Bazley's bounds for two particles in a two-dimensional trap, with inverse-quartic repulsion

Two particles in ℝ² have H = ½(p₁² + p₂² + r₁² + r₂²) + V in oscillator units, with V = 50/r⁴ at distance r. E is the lowest level with relative angular momentum 2 (as for bosons) and an unexcited centre of mass.

Bounds are rounded outwards (lower ones down, upper ones up); a tiny safety margin can shift even round values. Gaps and other percentages come from the printed numbers.

Write the state as f(r) times the free r² exp(−r²/4). On f, H = 4 + K + V, and means ⟨…⟩ have the weight r⁵ exp(−r²/2). Here Krᵏ = k rᵏ − k(k + 4) rᵏ⁻², so Kr² = −12 + 2r². ⟨Krᵏ⟩ = 0 gives ⟨r⁻⁴⟩ = 1/8, ⟨r⁻²⟩ = 1/4, ⟨r²⟩ = 6, ⟨r⁴⟩ = 48, ⟨r⁶⟩ = 480 and ⟨r⁸⟩ = 5760.

K has eigenfunctions f₀ = 1 and f₁ = 1 − (1/6)r², at 0 and 2, and ⟨f₁²⟩ = ⟨1 − (1/3)r² + (1/36)r⁴⟩ = 1 − 2 + 4/3 = 1/3. If P projects on the first n, Schwarz's inequality gives Bazley's V ≥ P(PV⁻¹P)⁻¹P. K plus this smaller operator is an n × n matrix with all other levels untouched, so its levels are lower bounds. V⁻¹ = r⁴/50 needs
⟨f₀|r⁴|f₀⟩ = ⟨r⁴⟩ = 48
⟨f₀|r⁴|f₁⟩ = ⟨r⁴ − (1/6)r⁶⟩ = 48 − 80 = −32
⟨f₁|r⁴|f₁⟩ = ⟨r⁴ − (1/3)r⁶ + (1/36)r⁸⟩ = 48 − 160 + 160 = 48.
Normalized, V⁻¹ ≈ [[0.9600, −1.109], [−1.109, 2.880]], which is inverted before rounding.
n = 1 gives the level 50/48 ≈ 1.042 < 2, so E − 4 ≥ 1.041.
For n = 2, inverting and adding K gives [[1.8750, 0.7217], [0.7217, 2.6250]], with lowest eigenvalue 2.25 − √(0.375² + 0.7217²) ≈ 1.437 < 4, so E − 4 ≥ 1.436.

From above, ⟨1/r⁴ − (1/6)/r²⟩ = 1/8 − 1/24 = 1/12 and ⟨1/r⁴ − (1/3)/r² + 1/36⟩ = 1/8 − 1/12 + 1/36 = 5/72 give the Ritz matrix [[6.250, 7.217], [7.217, 12.417]], with lowest eigenvalue 9.3335 − √(3.0835² + 7.217²) ≈ 1.485. Here are the bounds on E − 4, with gaps relative to V's shift of this level, about 1.46.
n | lower | upper | gap
1 | 1.041 | 6.251 | 357%
2 | 1.436 | 1.486 | 3.4%
4 | 1.456 | 1.475 | 1.3%
8 | 1.4598 | 1.4624 | 0.18%
16 | 1.461590 | 1.461657 | 0.0046%
32 | 1.4616294 | 1.4616334 | 0.00027%
The last step divides the gap by 0.0046/0.00027 ≈ 17, and 60% of the rest is the lower bound's, measured from the middle of the final enclosure. Inner projections and Rayleigh–Ritz on 24 powers of r, odd ones included (0.22 s), give 1.4616318116 ≤ E − 4 ≤ 1.4616318152. Altogether 5.4616318116 ≤ E ≤ 5.4616318152.